The ²V terms of i⁷ with Coulomb repulsion on a sphere: a test of Hund's first rule by pair counting

Seven electrons occupy the 26 states of one l = 6 shell, without spin–orbit coupling. With n_λ the number of pairs of orbital angular momentum λ,
H = 100 n₀ + 28 n₁ + 29 n₂ + 6 n₃ + 8 n₄ − 6 n₅ − 2 n₆ − 12 n₇ − 6 n₈ − 14 n₉ − 4 n₁₀ − 11 n₁₁ + 22 n₁₂,
scaled and rounded from Coulomb repulsion on a sphere's surface, less its monopole part. Bound E, the lowest of the 186 ²V terms, and compare it with the term that Hund's rules pick.

Bounds are rounded outwards (lower ones down, upper ones up), the certificate's collected terms down, and the distance to Hund's term up. Gaps and percentages come from the printed numbers.

Hund's term ⁸(L = 21) occurs once and contains the determinant with m = 6, 5, 4, 3, 2, 1, 0 up. That has n₁ = 3/13, n₃ ≈ 0.881, n₅ ≈ 1.95, n₇ ≈ 3.51, n₉ ≈ 5.67 and n₁₁ ≈ 8.75, so, from the unrounded numbers, E(⁸(L = 21)) ≈ −217.77.

Minimizing ⟨H⟩ over mean n_λ ≥ 0, under conditions that every state obeys, bounds E from below. Of the 21 pairs, spin 1/2 makes Y = n₁ + n₃ + n₅ + n₇ + n₉ + n₁₁ = S(S + 1)/2 + 3·7·5/8 = 27/2 triplets. L = 16 fixes X = 2 n₁ + 6 n₂ + 12 n₃ + 20 n₄ + 30 n₅ + 42 n₆ + 56 n₇ + 72 n₈ + 90 n₉ + 110 n₁₀ + 132 n₁₁ + 156 n₁₂ at 272 + 7·5·42 = 1742. So E ≥ −233.3, at n₇ = 13/34, n₈ = 15/2 and n₉ = 223/17. The squares of the charge and spin multipoles of rank k ≤ 12 can't be negative: G_k = 7 + 2 Σ R_k n_λ ≥ 0 and G′_k = 21 + 2 (Σ_(λ odd) − 3 Σ_(λ even)) R_k n_λ ≥ 0, with the 6j symbol R_k = 13(−1)^λ{6 6 λ; 6 6 k}. With v particles unpaired (the seniority), the quasi-spin Casimir gives n₀ = (7 − v)(21 − v)/52. The levels divide into 1 with v = 3, 22 with v = 5 and 163 with v = 7, so n₀ ≤ 18/13.

Each step imposes the violated condition that raises the bound most. Bounds come from the unrounded minima.
1. G₂ = 7 + (770 n₀ + 715 n₁ + 609 n₂ + 460 n₃ + 280 n₄ + 85 n₅ − 105 n₆ − 266 n₇ − 370 n₈ − 385 n₉ − 275 n₁₀ + 484 n₁₂)/385 is −13.6 there. Imposing G₂ ≥ 0 gives E ≥ −176.1, at n₆ = 211/37, n₇ ≈ 5.38, n₈ = 133/74 and n₁₁ ≈ 8.12. In its place, G₆ (which was −2.3) would give −228.5, G₇ (which was −1.8) would give −229.6 and G′₈ (which was −3.9) would give −230.0.
2. G₄ = 7 + (47124 n₀ + 35904 n₁ + 17136 n₂ − 2907 n₃ − 17297 n₄ − 20880 n₅ − 12600 n₆ + 3066 n₇ + 16542 n₈ + 16632 n₉ − 1584 n₁₀ − 22869 n₁₁ + 9801 n₁₂)/23562 is −1.97 there. Imposing G₄ ≥ 0 gives E ≥ −172.6, at n₅ ≈ 3.26, n₆ ≈ 1.81, n₇ ≈ 2.54, n₈ ≈ 5.69 and n₁₁ ≈ 7.70. In its place, G₅ (which was −5.7) would give −174.0.
3. G₅ = 7 − (5236 n₀ + 3366 n₁ + 578 n₂ − 1700 n₃ − 2320 n₄ − 1107 n₅ + 903 n₆ + 1974 n₇ + 930 n₈ − 1375 n₉ − 1749 n₁₀ + 1936 n₁₁ − 484 n₁₂)/2618 is −1.88 there. Imposing G₅ ≥ 0 gives E ≥ −172.0, at n₅ ≈ 3.28, n₆ ≈ 2.72, n₇ ≈ 1.36, n₈ ≈ 4.78, n₉ ≈ 1.45 and n₁₁ ≈ 7.42.
Now all 24 hold. For a certificate, subtract the conditions with rounded multipliers, collect terms, and give all 21 pairs the lowest coefficient:
H ≥ H − 6.7 G₂ − 1.23 G₄ − 0.302 G₅ + 7.47 (Y − 27/2) + 0.0301 (X − 1742)
≥ −210.904 + 84.744 n₀ + 21.601 n₁ + 17.754 n₂ + 5.781 n₃ + 4.364 n₄ + 1.856 n₅ + 1.853 n₆ + 1.852 n₇ + 1.849 n₈ + 1.852 n₉ + 3.977 n₁₀ + 1.860 n₁₁ + 17.705 n₁₂
≥ −210.904 + 21·1.849 ≥ −172.1. The unrounded certificate, which isn't printed, proves the stronger −172.0.

The best ²V vector in 1,856 determinants, with n_λ ≈ 0.005, 0.29, 0.23, 0.99, 0.83, 1.39, 1.63, 1.87, 2.27, 3.19, 2.42, 5.77, 0.12, gives E ≤ −135.0. Its excess of 37.1 over −172.1 comes from the certificate's terms (multiplier times value in the unrounded state), led by 6.7·1.31 for G₂ (24%), 19.752·0.291 for n₁ (15%), 2.128·2.42 for n₁₀ (14%), 1.23·3.17 for G₄ (11%) and 3.932·0.991 for n₃ (11%). The linear program (5 ms) leaves a gap of 45% of 82.8, that vector's distance to ⁸(L = 21). For O cubic in the fermion operators, O†O + OO† ≥ 0 has no three-body part. These T1 and T2 conditions (0.3 s) raise the bound to −154.2 (gap 23%).
So 63.5 ≤ E − E(⁸(L = 21)) ≤ 82.8, with the lower bound from the run with T1 and T2, whose own certificate isn't printed. The ²V terms obey Hund's first rule, as is proved from step 1 on.

Lower and upper bounds on the lowest term of each of these types, measured from ⁸(L = 21):
term | how many | linear program | + T1, T2 | at most
²Q | 271 | 49.2 | 67.5 | 84.3
²R | 253 | 48.4 | 66.6 | 83.9
²T | 232 | 47.6 | 65.6 | 84.5
²U | 211 | 46.7 | 64.6 | 84.3
²V | 186 | 45.7 | 63.5 | 82.8
²W | 162 | 44.7 | 62.4 | 84.0
²X | 140 | 43.6 | 61.2 | 81.1
²Y | 117 | 42.5 | 60.1 | 85.2
²Z | 96 | 41.3 | 59.1 | 83.4